Lower bounds from smaller clusters, for charges (+2, +1, −1, −1, −1) of masses (3, 3, 1, 1, 1) in a plane

Five point charges move in a continuous plane, with H = Σ pᵢ²/2mᵢ + Σᵢ<ⱼ qᵢqⱼ/rᵢⱼ and ħ = 1. Particles 1 to 5 have charges +2, +1, −1, −1, −1 and masses 3, 3, 1, 1, 1. E is the bottom of the spectrum, at zero total momentum. No exclusion principle is imposed, as if identical particles were bosons or all had different internal states. Labels such as 13 name groups of particles. Bound E by splitting H.

Bounds are rounded outwards (lower ones down, upper ones up). Gaps, and percentages of them, come from the printed numbers.

If H is split into pieces, E is at least the sum of their ground energies. An attraction −g/r with kinetic energy νk²/2, where the momentum k is conjugate to the separation, has the ground energy −2g²/ν. An isolated pair has ν = 1/mᵢ + 1/mⱼ:
attracting pairs | g | ν | energy alone
13, 14, 15 | 2 | 4/3 | −6
23, 24, 25 | 1 | 4/3 | −1.5

Drop the repulsions (12, 34, 35, 45) and divide each particle's kinetic energy equally among its attractions. Rounded down, the pairs get ν₁₃ = ν₁₄ = ν₁₅ = ν₂₃ = ν₂₄ = ν₂₅ = 11/18, so E ≥ −2[3 × 4/(11/18) + 3 × 1/(11/18)] ≥ −49.091. Better, particle 1 gives 1/3 to 13, 1/3 to 14 and 1/3 to 15; 2 gives 1/3 to 23, 1/3 to 24 and 1/3 to 25; 3 gives 0.7 to 13 and 0.3 to 23; 4 gives 0.7 to 14 and 0.3 to 24; 5 gives 0.7 to 15 and 0.3 to 25. Then ν₁₃ = ν₁₄ = ν₁₅ = 0.8111; ν₂₃ = ν₂₄ = ν₂₅ = 0.4111, and E ≥ −2[3 × 4/0.8111 + 3 × 1/0.4111] ≥ −44.185.

At zero total momentum p₁ can be eliminated, and any combination Σcₙpₙ with cⱼ − cᵢ = 1 (and c₁ = 0) is conjugate to the separation of i and j. A semidefinite program picks
k₁₃ = 0.3p₂ + p₃ + 0.17p₄ + 0.17p₅, ν₁₃ = 1.071
k₁₄ = 0.3p₂ + 0.17p₃ + p₄ + 0.17p₅, ν₁₄ = 1.071
k₁₅ = 0.3p₂ + 0.17p₃ + 0.17p₄ + p₅, ν₁₅ = 1.071
k₂₃ = −0.45p₂ + 0.55p₃ − 0.1p₄ − 0.1p₅, ν₂₃ = 0.608
k₂₄ = −0.45p₂ − 0.1p₃ + 0.55p₄ − 0.1p₅, ν₂₄ = 0.608
k₂₅ = −0.45p₂ − 0.1p₃ − 0.1p₄ + 0.55p₅, ν₂₅ = 0.608
To three decimals, Σνk² is 0.659p₂² + 1.329p₃² + 1.329p₄² + 1.329p₅² + 0.67p₂·p₃ + 0.67p₂·p₄ + 0.67p₂·p₅ + 0.669p₃·p₄ + 0.669p₃·p₅ + 0.669p₄·p₅, and twice the kinetic energy is 0.667p₂² + 1.333p₃² + 1.333p₄² + 1.333p₅² + 0.667p₂·p₃ + 0.667p₂·p₄ + 0.667p₂·p₅ + 0.667p₃·p₄ + 0.667p₃·p₅ + 0.667p₄·p₅. Unrounded, the latter minus the former is positive semidefinite. So E ≥ −2[3 × 4/1.071 + 3 × 1/0.608] ≥ −32.278.

A triple can also keep part of a repulsion. Each takes a positive part of the kinetic form, which fixes its three ν (rounded here, with their shares of the isolated values; the rest of each is spent in triples that lack that pair). Its energy is at least inf (hφ)/φ for its Hamiltonian h and any φ > 0 (Barta). Here log φ is a polynomial of 255 terms in compactified distances, and Bernstein expansions verify the infimum. With optimized shares:
134 (and likewise 135, 145): potential −0.7/r₁₃ − 0.7/r₁₄ + 0.89/r₃₄, with ν₁₃ = 0.4047 (30%), ν₁₄ = 0.4047 (30%), ν₃₄ = 0.2365 (12%). Its pair 13 alone would have −2.422, and the triple is above −2.4573.
234 (and likewise 235, 245): potential −0.09/r₂₃ − 0.09/r₂₄ + 0.11/r₃₄, with ν₂₃ = 0.07429 (5.6%), ν₂₄ = 0.07429 (5.6%), ν₃₄ = 0.01139 (0.57%). Its pair 23 alone would have −0.2181, and the triple is above −0.2379.
123 (and likewise 124, 125): potential −0.6/r₁₃ − 0.82/r₂₃ + (2/3)/r₁₂, with ν₁₃ = 0.4888 (37%), ν₂₃ = 0.7720 (58%), ν₁₂ = 0.0740 (11%). Its pair 23 alone would have −1.742, and the triple is above −2.2987, by a smaller φ of 71 terms.
So E ≥ −3 × 2.4573 − 3 × 0.2379 − 3 × 2.2987 ≥ −14.982.

From above, 300 correlated Gaussians give E ≤ −11.570, in ball arithmetic. Relative to that energy:
pieces | E ≥ | gap | seconds
pairs, equal shares | −49.091 | 324% | –
pairs, tuned shares | −44.185 | 282% | –
pairs, mixed momenta | −32.278 | 179% | 0.02
triples | −14.982 | 29% | 140
Thus −14.982 ≤ E ≤ −11.570, from the row for triples. Triples close 84% of the gap that pairs leave.

The rest is uncertified. The triples' own trial energies add up to −14.285, so up to about 20% of their gap comes from bounding them, and the rest from the splitting. With the repulsions dropped, the best triples would give about −30.5. In the Gaussian state the repulsion is 3.80 (12) and 6.84 (34, 35, 45), or 51% of the pairs' gap of 20.708. Each triple's mean in that state exceeds its bound. The last column is the loss, relative to |E|, of the best splitting without that triple and its copies.
triple | mean | excess, over all copies | loss without it
134 (×3) | −1.9992 | 1.3743 | 49%
234 (×3) | −0.0625 | 0.5262 | 1.5%
123 (×3) | −1.7953 | 1.5102 | 51%

The relaxations' optimal ⟨1/r⟩, beside the Gaussian state's:
pairs | coupling | pairs' optimum | triples' optimum | Gaussians
12 | +2 | dropped | 1.9 | 1.90
13, 14, 15 | −2 | 7.47 | 4.3 | 4.38
23, 24, 25 | −1 | 6.58 | 3.5 | 2.49
34, 35, 45 | +1 | dropped | 1.4 | 2.28